The one-dimensional soft-Coulomb model of [Li–H–H]⁺

Four electrons on a continuous line repel by w(r) = 1/√(r² + 2.25), in atomic units. Fixed nuclei of charges 3, 1 and 1 at x = −2, 0 and 2 attract each with v(x) = −3/√((x + 2)² + 2.25) − 1/√(x² + 2.25) − 1/√((x − 2)² + 2.25). E is the lowest singlet, and E′ the second singlet. Nuclear repulsion is not included.

Bounds, including those on v and orbital energies, are rounded outwards (lower ones down, upper ones up). Gaps come from the printed numbers.

Cutting the line at ±18 with Neumann conditions can only lower E, and v ≥ −0.292 outside. With one, two, three or four electrons out there, their repulsion dropped and the rest bounded as below, the energy is at least −5.227 − 0.292 = −5.519, −4.140 − 2 × 0.292 = −4.724, −2.332 − 3 × 0.292 = −3.208 or −4 × 0.292 = −1.168. So a lower bound for |x| < 18 holds on the whole line, up to −5.519.

At the nuclei, v(−2) = −2 − 1/√6.25 − 1/√18.25 = −2.634, v(0) = −3/√6.25 − 2/3 − 1/√6.25 = −2.267 and v(2) = −3/√18.25 − 1/√6.25 − 2/3 = −1.769. Inside the cuts, orbitals 1 to 4 have energies of at least −2.332, −1.842, −1.461, −1.141. Dropping w gives E ≥ −2 × 2.332 − 2 × 1.842 = −8.348.

A preliminary trial state gives E ≤ −5.91. Bazley's inequality w ≥ P[P(w + c)⁻¹P]⁻¹P − c holds for any projection P and shift c > 0. If P keeps the orbital products with energy under the cutoff −5.91 + 6c, all others stay at or above −5.91, and a finite matrix gives the bound. Projected singly, the pairs in the orbitals (1,1,2,2), even or odd under exchange, would trade means for harmonic means:
pair | number | ⟨w⟩ | 1/⟨1/(w + 0.05)⟩ − 0.05
(1,1) even | 1 | 0.538 | 0.510
(1,2) odd | 3 | 0.438 − 0.063 ≈ 0.375 | 0.347
(1,2) even | 1 | 0.438 + 0.063 ≈ 0.501 | 0.460
(2,2) even | 1 | 0.434 | 0.372
First order is about −8.348 + 0.538 + 3 × 0.375 + 0.501 + 0.434 ≈ −5.750. The cutoff −5.61 keeps 150 singlets and gives −5.919. The best trial state's main configurations in the first eight orbitals have these uncertified weights.
orbitals | energy | in that matrix's lowest state | in the best trial state
(1,1,2,2) | −2 × 2.332 − 2 × 1.842 = −8.348 | 0.7367 | 0.7345
(1,1,2,4) | −2 × 2.332 − 1.842 − 1.141 = −7.647 | 0.1288 | 0.1296
(1,1,2,3) | −2 × 2.332 − 1.842 − 1.461 = −7.967 | 0.0671 | 0.0673
(1,2,2,3) | −2.332 − 2 × 1.842 − 1.461 = −7.477 | 0.0470 | 0.0474
(1,1,3,3) | −2 × 2.332 − 2 × 1.461 = −7.586 | 0.0093 | 0.0094
(1,2,3,3) | −2.332 − 1.842 − 2 × 1.461 = −7.096 | 0.0024 | 0.0025
(1,1,3,4) | −2 × 2.332 − 1.461 − 1.141 = −7.266 | 0.0014 | 0.0015
all others | – | 0.0073 | 0.0078

Rayleigh–Ritz with walls at ±18 gives upper bounds, and gaps are relative to w's effect, 2.43.
c | cutoff | Neumann states | lower | upper | gap | time
0.05 | −5.61 | 150 | −5.9181 | −5.9141 | 0.16% | 0.12 s
0.15 | −5.01 | 362 | −5.9161 | −5.9144 | 0.070% | 0.22 s
0.3 | −4.11 | 1108 | −5.91510 | −5.91455 | 0.023% | 1.1 s
So −5.91510 ≤ E ≤ −5.91455. Removing electrons in turn (the least spin is lowest, by Lieb–Mattis) leaves [Li–H–H]²⁺ in [−5.22637, −5.22598], costing 0.68818 to 0.68912, then [Li–H–H]³⁺ in [−4.13919, −4.13918], costing 1.08679 to 1.08719, then [Li–H–H]⁴⁺ in [−2.33104, −2.33103], costing 1.80814 to 1.80816.

The same method encloses the other state.
state | bound without w (inside the cuts) | main orbitals and weight | lower | upper | minus E
second singlet | −7.967 | (1,1,2,3), 51% | −5.61954 | −5.61901 | [0.29501, 0.29609]

Moving the three nuclei gives:
spacings | nuclear repulsion | that plus E | E′ − E
1, 1 | 4w(1) + 3w(2) = 3.4188 | [−3.1105, −3.1088] | [0.3495, 0.3527]
1.5, 1.5 | 4w(1.5) + 3w(3) = 2.7800 | [−3.4450, −3.4436] | [0.3309, 0.3335]
2, 2 | 4w(2) + 3w(4) = 2.302247 | [−3.61286, −3.61230] | [0.29501, 0.29609]
2.5, 2.5 | 4w(2.5) + 3w(5) = 1.9467 | [−3.6861, −3.6850] | [0.2530, 0.2557]
3.5, 3.5 | 4w(3.5) + 3w(7) = 1.4695 | [−3.7126, −3.7110] | [0.1890, 0.1931]
The total falls at each step outwards.